Torsional levels of 1,1-dibromo-1,2-dichloroethane

Let φ be the Cl–C–C–Cl dihedral angle of 1,1-dibromo-1,2-dichloroethane (SMILES ClCC(Cl)(Br)Br). In cm⁻¹, on 2π-periodic functions,

H = −(d/dφ)F(d/dφ) + V, F = 0.367 + 0.001 cos φ − 0.035 cos 2φ + 0.016 cos 3φ,
V = 1584 − 50 cos φ − 10 cos 2φ + 1567 cos 3φ − 3 cos 4φ + 4 cos 5φ.

V was fitted to MP2/def2-TZVP energies along a relaxed scan (rms error 30 cm⁻¹), and F to the inverse reduced moment of inertia; the rounded numbers define H. Let E₀ < E₁ < … be the levels whose states are even in φ. Bound the ground level E₀ and the spacings above it, and find what they prove about the shape of 1,1-dibromo-1,2-dichloroethane. All claims are about this model, not about experiment.

Bounds, including derived ones, the tabulated min U and any figure marked "at least" or "at most", are rounded outwards (lower ones down, upper ones up). Percentages come from the printed numbers.

Between 0° and 180°, V peaks at 0° (3092.0) and 120° (3180.6). The well at 60° has V = 0.337 and V″ = 14034.4, so its harmonic quantum is √(2·0.368713·14034.4) = 101.732 and its harmonic ground level 51.203. The well at 180° has V = 50.000 and V″ = 14241.0, so its harmonic quantum is √(2·0.315000·14241.0) = 94.720 and its harmonic ground level 97.360.

For any S(φ), Barta's inequality with exp S gives E₀ ≥ min U, where U = V − (FS′)′ − FS′². A cosine series S makes U a polynomial in cos φ, whose minimum is checked by Sturm's theorem.

S = 34 cos φ − 16.5 cos 2φ gives U ≈ 1153.5 + 383.2 cos φ + 216.1 cos 2φ + 1116.4 cos 3φ + 198.5 cos 4φ + 27.2 cos 5φ − 18.5 cos 6φ + 4.4 cos 7φ, with the minima 18.5 at 60° and 18.5 at 180°.

S = −5.874 cos φ + 3.374 cos 2φ − 16.27 cos 3φ gives a U with the minima 50.582 at 57°, 50.587 at 64° and 50.813 at 166°.

S = 17.636 cos φ − 11.607 cos 2φ − 10.22 cos 3φ − 1.6102 cos 4φ gives a U with the minima 50.663 at 56°, 50.665 at 63° and 50.678 at 180°.

cosines in S | best min U found | distance to the upper bound 51.022243, relative to the zero-point energy 50.7 | time
1 | 0.3 | 100% | 70 ms
2 | 18.5 | 64% | 90 ms
3 | 50.58 | 0.87% | 200 ms
4 | 50.66 | 0.71% | 200 ms
6 | 51.0146 | 0.015% | 400 ms
8 | 51.02155 | 0.0014% | 800 ms

Excited levels need another argument. Keep cos mφ for m ≤ M. Within the omitted waves H ≥ 0.315m², and only the first 5 of them couple back, so a finite matrix bounds every level from below. That floor passes E₁ only from m ≈ √(97.28/0.315) = 17.6. The upper ends are Ritz values, and the results after this table use M = 72. Rows that would repeat the one above are left out.

M | E₀ | E₁ | time
12 | [−346, 93] | [−333, 149] | 10 ms
24 | [−206, 53] | [−189, 100] | 20 ms
36 | [22, 52] | [46, 98] | 30 ms
48 | [51.022202, 51.022253] | [97.28442, 97.28466] | 50 ms
60 | [51.022242, 51.022243] | [97.284614, 97.284615] | 70 ms

In this table Barta's bound with 4 cosines is passed at M = 48. The lowest harmonic level, 51.203, is too high by at least 0.18.

With E₁ in [97.284614, 97.284615], the spacing E₁ − E₀ is 46.262 to 46.263. The same truncation works in the other sector, where the bounds are subtracted before rounding. Among sin mφ, the lowest level is at most 2×10⁻⁸ above E₀. E₀ is about 3041.0 below the lowest peak, at 0°.

Which levels belong to the well at 180°? A Ritz vector's residual, over the certified distance to the neighbouring levels, bounds the error in any probability (Davis–Kahan), here by 2×10⁻⁶. The weights from 120° to 180°, with its symmetric images, are:

level | energy | weight
E₀ | [51.022242, 51.022243] | ≤ 0.001
E₁ | [97.284614, 97.284615] | ≥ 0.999

So E₁ is the first of these levels to lie mostly in that range, and it is below the well's rim, 3180.6. That conformer of 1,1-dibromo-1,2-dichloroethane is 46.262 to 46.263 cm⁻¹ above the ground level. Against the well at 60°, the minima alone would say 49.66, and the harmonic levels 46.16.

Gaps and ratios use the printed bounds unless stated. Intermediate decimals and uncertified values are each rounded from full precision.